Two-sided bounds for a Dirac particle in the soft-core Coulomb potential

In the continuum in three dimensions (ħ = c = 1, unit mass), the radial Dirac equations are G′ + κG/r = (1 + E − V)F and F′ − κF/r = (1 − E + V)G, with V = −1.2/√(r² + 1). Bound the lowest level above −1 for κ = −1 (1s1/2), κ = −2 (2p3/2) and κ = 1 (2p1/2). Errors are relative to the binding energy 1 − E.

Bounds are rounded outwards (lower ones down, upper ones up). Errors come from the printed numbers.

Eliminating F shows that Q = ∫[(G′ + κG/r)²/(1 + E − V) + (1 − E + V)G²] dr vanishes on an eigenfunction. Its denominator is positive for E > −1, as V ≤ 0. Completing the square with any guess y(r) for −F/G gives Q ≥ ∫(1 + y²)(L − E)G² dr, where L = V + (1 − y² + y′ − 2κy/r)/(1 + y²). So E ≥ inf L. Since Q falls as E rises, any G with Q < 0 at a trial energy under 1 puts a level below it (Talman's minimax). Averages are taken in G². From a simple start, and with coefficients from convex optimization, each step adds the term that does best and can be rounded and proved in interval arithmetic, with near ties going to the shorter formula. A few of the others, picked by rank, are compared with it, using unrounded and uncertified optima. The tables give L at a few radii, the lower bound's error, and the time to round and prove it. Errors are measured from the middle of a validated node count's interval.

Take κ = −1 (1s1/2).
1. With y = 0.3, L = V + (0.91 + 0.6/r)/1.09 ≥ 0.525, tightest at r ≈ 1.2.
2. Adding r/√(4 + r²) removes 92% of the error. That gain would be 92% as large with r/(0.25 + r²) and 40% with e^(−0.2r). With y = 0.07 + 0.37r/√(4 + r²), y′ + 2y/r = 0.14/r + 0.74(6 + r²)/(4 + r²)^(3/2) and L ≥ 0.6177, tightest at r ≈ 0.93 and 3.4.
3. Adding r e^(−5r) removes 68% of the error. That gain would be 97% as large with e^(−2r) and 19% with e^(−0.5r). With y = 0.063 + 0.3713r/√(4 + r²) − 0.5r e^(−5r), y′ + 2y/r = 0.126/r + 0.7426(6 + r²)/(4 + r²)^(3/2) + 0.5(5r − 3)e^(−5r) and L ≥ 0.623, tightest at r ≈ 0.23, 1.1 and 3.2.
A node count gives 0.62549951 < E < 0.62549952.
step | L(0.4) | L(1.1) | L(2) | L(3.3) | L(6) | error | time
1 | 1.097 | 0.528 | 0.573 | 0.654 | 0.729 | 27% | 20 ms
2 | 0.7156 | 0.6191 | 0.6229 | 0.6183 | 0.6258 | 2.1% | 0.1 s
3 | 0.6397 | 0.6231 | 0.6256 | 0.6230 | 0.6316 | 0.67% | 0.2 s
G = r e^(−0.66r) has ⟨V⟩ ≈ −0.569622 and ⟨0.66²/(1.6306 − V)⟩ ≈ 0.200189, whose sum is below −0.3694, so E ≤ 0.6306 (1.4%). G = r e^(−0.783√(r² + 1)) has ⟨V⟩ ≈ −0.5839907791 and ⟨(0.783r/√(1 + r²))²/(1.6255 − V)⟩ ≈ 0.2094906808, whose sum is below −0.3745, so E ≤ 0.6255 (0.00013%). The Schrödinger equation gives about 0.6362, rest mass included, which these bounds exclude even without the node count.

Take κ = −2 (2p3/2). As V ≥ −1.2/r, E ≥ √(1 − (1.2/2)²) ≥ 0.800 (21%).
1. With y = 0.28, L = V + (0.9216 + 1.12/r)/1.0784 ≥ 0.821, tightest at r ≈ 3.1.
2. Adding r/√(4 + r²) removes 93% of the error. That gain would be 88% as large with e^(−0.5r). With y = 0.086 + 0.2037r/√(4 + r²), y′ + 4y/r = 0.344/r + 0.8148(5 + r²)/(4 + r²)^(3/2) and L ≥ 0.83332, tightest at r ≈ 1.6 and 4.6.
3. Adding r/(0.04 + r²) removes 51% of the error. That gain would be 73% as large with r/(0.5 + r). With y = 0.147 + 0.1476r/√(4 + r²) − 0.0457r/(0.04 + r²), y′ + 4y/r = 0.588/r + 0.5904(5 + r²)/(4 + r²)^(3/2) − 5.7125(1 + 15r²)/(1 + 25r²)² and L ≥ 0.83378, tightest at r ≈ 1.7 and 4.5.
A node count gives 0.83422843 < E < 0.83422844.
step | L(1) | L(2.5) | L(4.1) | L(6.4) | L(10) | error | time
1 | 1.045 | 0.824 | 0.824 | 0.832 | 0.839 | 8.0% | 20 ms
2 | 0.8482 | 0.83433 | 0.83342 | 0.83393 | 0.83600 | 0.55% | 90 ms
3 | 0.84414 | 0.83421 | 0.83381 | 0.83412 | 0.83528 | 0.27% | 0.2 s
G = r² e^(−0.56r) has ⟨V⟩ ≈ −0.3122890 and ⟨0.56²/(1.8344 − V)⟩ ≈ 0.1466804, whose sum is below −0.1656, so E ≤ 0.8344 (0.10%). G = r² e^(−0.577√(r² + 0.64)) has ⟨V⟩ ≈ −0.313263070 and ⟨(0.577r/√(0.64 + r²))²/(1.834237 − V)⟩ ≈ 0.147499671, whose sum is below −0.165763, so E ≤ 0.834237 (0.0052%).

Take κ = 1 (2p1/2).
1. With y = −1/r + 0.2, y′ − 2y/r = 3/r² − 0.4/r and L ≥ 0.782, tightest at r ≈ 2.9.
2. Adding r/(1 + r) removes 96% of the error. That gain would be about as large with 1/(2 + r). With y = −0.82/r − 0.473 + 0.7863r/(1 + r), y′ − 2y/r = 2.46/r² + 0.946/r − 0.7863(1 + 2r)/(1 + r)² and L ≥ 0.8111, tightest at r ≈ 1.3 and 4.0.
3. Adding r/(4 + r²) removes 83% of the error. That gain would be 96% as large with r/√(25 + r²). With y = −0.94/r − 0.2218 + 0.5354r/(1 + r) − 0.1081r/(4 + r²), y′ − 2y/r = 2.82/r² + 0.4436/r − 0.5354(1 + 2r)/(1 + r)² + 0.1081(4 + 3r²)/(4 + r²)² and L ≥ 0.81209, tightest at r ≈ 4.7.
A node count gives 0.8122909 < E < 0.8122910.
step | L(0.8) | L(2) | L(3.5) | L(5.6) | L(9) | error | time
1 | 1.006 | 0.803 | 0.785 | 0.812 | 0.844 | 16% | 70 ms
2 | 0.8206 | 0.8121 | 0.8112 | 0.8116 | 0.8135 | 0.63% | 0.2 s
3 | 0.81214 | 0.81212 | 0.81220 | 0.81215 | 0.81312 | 0.11% | 0.4 s
G = r² e^(−0.64r) has ⟨V⟩ ≈ −0.3507297 and ⟨(3/r − 0.64)²/(1.81244 − V)⟩ ≈ 0.1631657, whose sum is below −0.18756, so E ≤ 0.81244 (0.079%). G = r² e^(−0.646√(r² + 0.16)) has ⟨V⟩ ≈ −0.35085494 and ⟨(3/r − 0.646r/√(0.16 + r²))²/(1.812379 − V)⟩ ≈ 0.16323379, whose sum is below −0.187621, so E ≤ 0.812379 (0.047%).

Without the node counts, the best bounds above put E(−2) − E(−1) between 0.2082 and 0.2113, and E(1) − E(−2) between −0.02215 and −0.02140, which fixes the sign of this spin–orbit splitting.